Ground-state bootstrap of a Fermi–Pasta–Ulam–Tsingou chain with fixed ends

On the whole of ℝ³, with ħ = 1, H = ½(p_x² + p_y² + p_z²) + V and
  V = −[x² + (y − x)² + (z − y)² + z²] + [x⁴ + (y − x)⁴ + (z − y)⁴ + z⁴].
Bound the ground energy E₀ on both sides.

Bounds, including derived ones, are rounded outwards (lower ones down, upper ones up). Widths and growth factors come from the printed numbers, and keep two significant digits.

Expanded, V = 2x⁴ − 4x³y + 6x²y² − 4xy³ + 2y⁴ − 4y³z + 6y²z² − 4yz³ + 2z⁴ − 2x² + 2xy − 2y² + 2yz − 2z². The ground state is invariant under (x, y, z) → (−x, −y, −z) and (x, z) → (z, x). The partial derivatives of V are
  V_x = 8x³ − 12x²y + 12xy² − 4y³ − 4x + 2y
  V_y = −4x³ + 12x²y − 12xy² + 8y³ − 12y²z + 12yz² − 4z³ + 2x − 4y + 2z
  V_z = −4y³ + 12y²z − 12yz² + 8z³ + 2y − 4z
Stationarity, ⟨[H, O]⟩ = 0, gives
  O = xp_x: ⟨p_x²⟩ = 8⟨x⁴⟩ − 12⟨x³y⟩ + 12⟨x²y²⟩ − 4⟨xy³⟩ − 4⟨x²⟩ + 2⟨xy⟩
  O = yp_y: ⟨p_y²⟩ = −4⟨x³y⟩ + 12⟨x²y²⟩ − 12⟨xy³⟩ + 8⟨y⁴⟩ − 12⟨y³z⟩ + 12⟨y²z²⟩ − 4⟨yz³⟩ + 2⟨xy⟩ − 4⟨y²⟩ + 2⟨yz⟩
  O = xp_y − yp_x: −4⟨x⁴⟩ + 4⟨x³y⟩ − 4⟨xy³⟩ − 12⟨xy²z⟩ + 12⟨xyz²⟩ − 4⟨xz³⟩ + 4⟨y⁴⟩ + 2⟨x²⟩ + 2⟨xz⟩ − 2⟨y²⟩ = 0
  O = yp_z − zp_y: 4⟨x³z⟩ − 12⟨x²yz⟩ + 12⟨xy²z⟩ − 4⟨y⁴⟩ + 4⟨y³z⟩ − 4⟨yz³⟩ + 4⟨z⁴⟩ − 2⟨xz⟩ + 2⟨y²⟩ − 2⟨z²⟩ = 0
So E₀ = ⟨ε⟩, with ε = 6x⁴ − 12x³y + 18x²y² − 12xy³ + 6y⁴ − 12y³z + 18y²z² − 12yz³ + 6z⁴ − 4x² + 4xy − 4y² + 4yz − 4z².

Every state has ⟨O†O⟩ ≥ 0, and the ground state also has ⟨O†[H, O]⟩ ≥ 0, as O cannot lower its energy. For O = ∂_x + W, with a polynomial W, these are ⟨P⟩ ≥ 0 and ⟨N⟩ ≥ 0, where
  P = xV_x + W² − W_x, N = ½V_xx − 2WV_x + 0.5|∇W|², and likewise in the other variables.

From below:
  O = ∂_x + x − 0.4y − 0.1z: P₁ = 8x⁴ − 12x³y + 12x²y² − 4xy³ − 3x² + 1.2xy − 0.2xz + 0.16y² + 0.08yz + 0.01z² − 1
  O = ∂_y − 0.4x + 1.2y − 0.4z: P₂ = −4x³y + 12x²y² − 12xy³ + 8y⁴ − 12y³z + 12y²z² − 4yz³ + 0.16x² + 1.04xy + 0.32xz − 2.56y² + 1.04yz + 0.16z² − 1.2
  O = ∂_z − 0.1x − 0.4y + z: P₃ = −4y³z + 12y²z² − 12yz³ + 8z⁴ + 0.01x² + 0.08xy − 0.2xz + 0.16y² + 1.2yz − 3z² − 1
  ε − 0.5P₁ − 0.5P₂ − 0.5P₃ = 2x⁴ − 4x³y + 6x²y² − 4xy³ + 2y⁴ − 4y³z + 6y²z² − 4yz³ + 2z⁴ − 2.585x² + 2.84xy + 0.04xz − 2.88y² + 2.84yz − 2.585z² + 1.6
This equals −0.2 + vᵀGv, where the positive pivots of G's Gaussian elimination show that it is a sum of squares:
  v = (z², yz, y², xz, xy, x², 1), G = [2, −2, 1.02, 0, −0.041, −0.061, −1.2925; −2, 3.96, −2, 0.041, 0.07, −0.041, 1.42; 1.02, −2, 2, −0.07, −2, 1.02, −1.44; 0, 0.041, −0.07, 0.122, 0.041, 0, 0.02; −0.041, 0.07, −2, 0.041, 3.96, −2, 1.42; −0.061, −0.041, 1.02, 0, −2, 2, −1.2925; −1.2925, 1.42, −1.44, 0.02, 1.42, −1.2925, 1.8], pivots ≈ 2.0, 2.0, 0.99, 0.12, 0.031, 0.96, 0.031
Hence E₀ ≥ −0.2.

From above:
  O = ∂_x + 4.3x − 0.1y − 0.1z: N₄ = −68.8x⁴ + 104.8x³y + 1.6x³z − 105.6x²y² − 2.4x²yz + 36.8xy³ + 2.4xy²z − 0.8y⁴ − 0.8y³z + 46.4x² − 30xy − 0.8xz + 6.4y² + 0.4yz + 7.255
  O = ∂_y − 0.1x + 4.3y − 0.1z: N₅ = −0.8x⁴ + 36.8x³y − 0.8x³z − 105.6x²y² + 2.4x²yz + 104.8xy³ − 4.8xy²z + 2.4xyz² − 0.8xz³ − 68.8y⁴ + 104.8y³z − 105.6y²z² + 36.8yz³ − 0.8z⁴ + 6.4x² − 30xy + 0.8xz + 46.4y² − 30yz + 6.4z² + 7.255
  O = ∂_z − 0.1x − 0.1y + 4.3z: N₆ = −0.8xy³ + 2.4xy²z − 2.4xyz² + 1.6xz³ − 0.8y⁴ + 36.8y³z − 105.6y²z² + 104.8yz³ − 68.8z⁴ + 0.4xy − 0.8xz + 6.4y² − 30yz + 46.4z² + 7.255
  −ε − 0.095N₄ − 0.097N₅ − 0.095N₆ = 0.6136x⁴ − 1.5256x³y − 0.0744x³z + 2.2752x²y² − 0.0048x²yz − 1.5856xy³ + 0.0096xy²z − 0.0048xyz² − 0.0744xz³ + 0.8256y⁴ − 1.5856y³z + 2.2752y²z² − 1.5256yz³ + 0.6136z⁴ − 1.0288x² + 1.722xy + 0.0744xz − 1.7168y² + 1.722yz − 1.0288z² − 2.082185
This equals −3.16 + vᵀGv:
  v = (z², yz, y², xz, xy, x², 1), G = [0.6136, −0.7628, 0.41, −0.0372, −0.07, −0.05, −0.5144; −0.7628, 1.4552, −0.7928, 0.0676, 0.09, −0.07, 0.861; 0.41, −0.7928, 0.8256, −0.0852, −0.7928, 0.41, −0.8584; −0.0372, 0.0676, −0.0852, 0.1, 0.0676, −0.0372, 0.0372; −0.07, 0.09, −0.7928, 0.0676, 1.4552, −0.7628, 0.861; −0.05, −0.07, 0.41, −0.0372, −0.7628, 0.6136, −0.5144; −0.5144, 0.861, −0.8584, 0.0372, 0.861, −0.5144, 1.077815], pivots ≈ 0.61, 0.51, 0.39, 0.091, 0.030, 0.087, 0.055
Hence E₀ ≤ 3.16.

Give weight 1 to x, y and z and weight 2 to each momentum. Both conditions, for all O up to a total weight, and stationarity, for products of two such O, form a semidefinite program in the moments. Its least and greatest ⟨H⟩ bound E₀, and its duals are checked exactly. The width between the bounds is relative to the zero-point energy, E₀ − min V ≈ 2.43.

constraints | free moments | lower | upper | width | seconds
⟨V⟩ with position moments only | 13 | −1.0001 | none | — | 0.03
weight 2, without ⟨O†[H, O]⟩ ≥ 0 | 12 | −0.10 | none | — | 0.04
weight 2 (13 operators) | 12 | −0.10 | 2.73 | 1.2 | 0.05
weight 3 (32 operators) | 32 | 1.407 | 1.71 | 0.12 | 0.2
weight 4 (71 operators) | 65 | 1.43210 | 1.4407 | 0.0035 | 1
weight 5 (140 operators) | 129 | 1.4324749 | 1.432534 | 2.4×10⁻⁵ | 11
weight 6 (259 operators) | 225 | 1.43247970 | 1.43248022 | 2.1×10⁻⁷ | 110

Trial states give E₀ ≤ 1.75 (Hartree product) and E₀ ≤ 1.43247980 (24 oscillator states a variable). The bootstrap's upper bound passes the first at weight 3.

With constraints left out at weight 4, each bound's distance from the opposite end of the best interval, [1.43247970, 1.43247980], grows by the factor in brackets:

restriction | lower | upper
momenta appear in no product | 1.390 (×110) | 2.62 (×140)
no product of two momenta | 1.4293 (×8.4) | 1.444 (×1.4)
no O above weight 2 mixes variables | 0.98 (×1200) | 2.24 (×98)
no O above weight 2 mixes three variables | 1.43192 (×1.5) | 1.444 (×1.4)
no O of weight 4 acts on x or z | 1.411 (×57) | 1.69 (×31)

The same constraints bound other means. The further columns are uncertified.

mean of | certified at weight 4 | a loose optimum at weight 2, without ⟨O†[H, O]⟩ ≥ 0 | Hartree product state
x² | [0.3275, 0.3316] | 0.6092 | 0.26
y² | [0.3344, 0.3419] | 0.61 | 0.20
xy | [0.1230, 0.1278] | 0.26 | 0 within 10⁻⁴
xz | [0.0615, 0.0664] | 0.16 | 0 within 10⁻⁴
x⁴ | [0.2813, 0.2845] | 0.3721 | 0.18
p_x² | [0.9434, 0.9493] | 0.51 | 1.00

The loose optimum has ⟨x⁴⟩/⟨x²⟩² = 1.00, while the true ratio is in [2.558, 2.653]. The covariance of x and y is in [0.1230, 0.1278], so they are correlated. O = 0.88x + y + 0.88z − 0.06x³ − 0.07x²y − 0.02x²z − 0.02xz² − 0.07yz² − 0.06z³ has zero mean, ⟨O[H, O]⟩ ≤ 1.1 and ⟨O²⟩ ≥ 1.1966, so E₁ − E₀ ≤ 0.920 (diagonalization gives 0.905).